Moment hierarchy for the spin-1/2 XY model on the martini lattice with the short diagonals of its nonagons, J = (1, 1, 1, 1)

Spins 1/2 with Pauli matrices X, Y, Z sit on the infinite martini lattice with the short diagonals of its nonagons. Its 2D cell has four sites (A, B1 to B3), and B1(0,1) is B1 shifted by (0,1) cells. Each cell's 15 bonds form four symmetry classes:
class 1, J₁ = 1: B1–B2, B1–B3, B2–B3 (making triangles)
class 2, J₂ = 1: A–B1(0,1), A–B2(1,0), A–B3 (making three-arm stars)
class 3, J₃ = 1: B1–B2(1,−1), B1–B3(0,−1), B2–B3(−1,0) (short diagonals, making triangles)
class 4, J₄ = 1: A–B1, A–B1(1,0), A–B2, A–B2(0,1), A–B3(1,0), A–B3(0,1) (short diagonals, making a connected net)
H = Σ J (XᵢXⱼ + YᵢYⱼ) counts each bond once. Bound the ground-state energy per site, e.

Bounds and proved ranges are rounded outwards (lower ends down, upper ends up). Gaps and percentages come from the printed numbers.

Let t₁, t₂, t₃, t₄ be the means of ⟨XX + YY⟩ over each class. Then e = 0.75 t₁ + 0.75 t₂ + 0.75 t₃ + 1.5 t₄. Averaged over spin rotations about z, a bond has ⟨XX⟩ = ⟨YY⟩ = t/2. One bond splits into blocks with ZZ = −1 and 1, with levels −2, 2, 0. Term by term, e ≥ −(15/4) × 2 = −7.5000.

Any state bounds e from above. These repeat a unit along the given cell vectors, perhaps with commuting or disjoint gates on top, so that interval arithmetic can evaluate them on the infinite lattice.
optimized unit | repeated by | e ≤
24 unentangled spins | (3,−6) (1,0) | −1.4557
24 spins with 90 commuting gates exp(−iθSᶻSᶻ), one a bond, in local axes | (3,−6) (1,0) | −1.6110
one 15-site and one 9-site cluster | (3,−6) (1,0) | −1.5699
one 15-site and one 9-site cluster joined by six 4-site gates | (3,−6) (1,0) | −1.6143

The matrix ⟨P†Q⟩ over any list of operators is positive semidefinite in every state. A ground state averaged over symmetries keeps its energy, so entries can be equated under translations and 6 point operations, and many vanish or coincide by spin symmetries and time reversal. Optimizing over the remaining entries, or moments, is a semidefinite program, whose dual certificate is verified in interval arithmetic. Lists are centred on A and B1, with 1 included, and reach is the sum of an operator's sites' distances from the centre, in bonds. For example, with A, B3, B1, B1(0,1) as sites 0 to 3, the matrix's real part includes
P \ Q | X₀ | X₁ | X₂ | iZ₀Y₂ | iZ₀Y₃
X₀ | 1 | (1/2)t₂ | (1/2)t₄ | (1/2)t₄ | (1/2)t₂
X₁ | (1/2)t₂ | 1 | (1/2)t₁ | 0 | 0
X₂ | (1/2)t₄ | (1/2)t₁ | 1 | −⟨Z₀Z₂⟩ | 0
iZ₀Y₂ | (1/2)t₄ | 0 | −⟨Z₀Z₂⟩ | 1 | ⟨Y₂Y₃⟩
iZ₀Y₃ | (1/2)t₂ | 0 | 0 | ⟨Y₂Y₃⟩ | 1

rung | operators added (how many at each centre) | moments | e ≥ | relative gap to −1.6143 | uncertified t₁, t₂, t₃, t₄ | seconds
1 | X, Y, Z to reach 1 (30+24); H's own bond strings to reach 1 (18+14) | 24 | −2.2735 | 41% | −0.16, −0.34, −0.74, −0.90 | <0.1
2 | X, Y, Z to reach 3 (165+171); H's own bond strings to reach 4 (156+156) | 807 | −2.1923 | 36% | −0.08, −0.44, −0.66, −0.87 | 0.8
3 | other Pauli strings on bonds to reach 2 (147+119) | 1320 | −1.9719 | 22% | −0.12, −0.36, −0.60, −0.77 | 2
4 | X, Y, Z to reach 6 (615+633); other Pauli strings on bonds to reach 4 (546+546) | 4021 | −1.9462 | 21% | −0.13, −0.35, −0.60, −0.76 | 45

Starting from rung 3's −1.9719, each group of operators is either dropped or extended by one shell, and the extensions' gains were used to choose rung 4:
operators | e ≥ if dropped | next reach (how many) | moments | e ≥ if extended
X, Y, Z | −2.1277 | 4 (300+282) | 1430 | −1.9563
H's own bond strings | −1.9826 | 5 (264+264) | 2042 | −1.9719
other Pauli strings on bonds | −2.1923 | 3 (357+315) | 2590 | −1.9571
Dropping other Pauli strings on bonds costs most, 0.2204 or 62% of that rung's gap. Of the extensions that were run, that of X, Y, Z gains most, 0.0156 or 4.4% of that rung's gap.

Rung 4 raises the −7.5000 found by hand to −1.9462, with a separate certificate that isn't printed. So −1.9462 ≤ e ≤ −1.6143, which is 0.1586 to 0.4905 below the unentangled state's −1.4557. Diagonalizing 16 sites with periods (2,−2) (1,1) gives an uncertified −1.6697. Minimizing and maximizing a mean under rung 3 and e ≤ −1.6143 bounds it too.
symmetry-averaged mean | rung 4, uncertified | best trial state | proved range
t₁ | −0.129 | −0.008 | −0.667 to 0.714
t₂ | −0.345 | −0.319 | −0.895 to 0.292
t₃ | −0.597 | −0.466 | not run
t₄ | −0.762 | −0.679 | −1.044 to −0.222
XX on A–A(1,0) (2 steps) | 0.371 | not run | −0.102 to 0.785
XX on A–B1(1,1) (2 steps) | −0.092 | not run | −0.467 to 0.325
XX on A–B1(1,−1) (3 steps) | −0.390 | not run | −0.780 to 0.515
XX on A–B1(−1,0) (3 steps) | −0.204 | not run | not run
XX on A–B1(1,2) (4 steps) | 0.099 | not run | not run

At other values of J₄, rung 3 and a state with commuting gates, its repeating unit and angles chosen afresh for each row, give these bounds, beside the rung's uncertified means:
J₄ | e ≥ | e ≤ | relative gap | t₁ | t₂ | t₃ | t₄ | XX on A–A(1,0)
0.25 | −1.3646 | −1.1406 | 20% | −0.61 | −0.56 | −0.56 | −0.19 | 0.41
0.5 | −1.4833 | −1.2475 | 19% | −0.49 | −0.43 | −0.60 | −0.46 | 0.45
0.75 | −1.6991 | −1.3638 | 25% | −0.29 | −0.37 | −0.60 | −0.67 | 0.42
1.25 | −2.2761 | −1.8978 | 20% | 0.03 | −0.35 | −0.60 | −0.85 | 0.34
1.5 | −2.6033 | −2.2029 | 18% | 0.14 | −0.34 | −0.59 | −0.89 | 0.32
2 | −3.2966 | −2.8478 | 16% | 0.29 | −0.36 | −0.52 | −0.95 | 0.30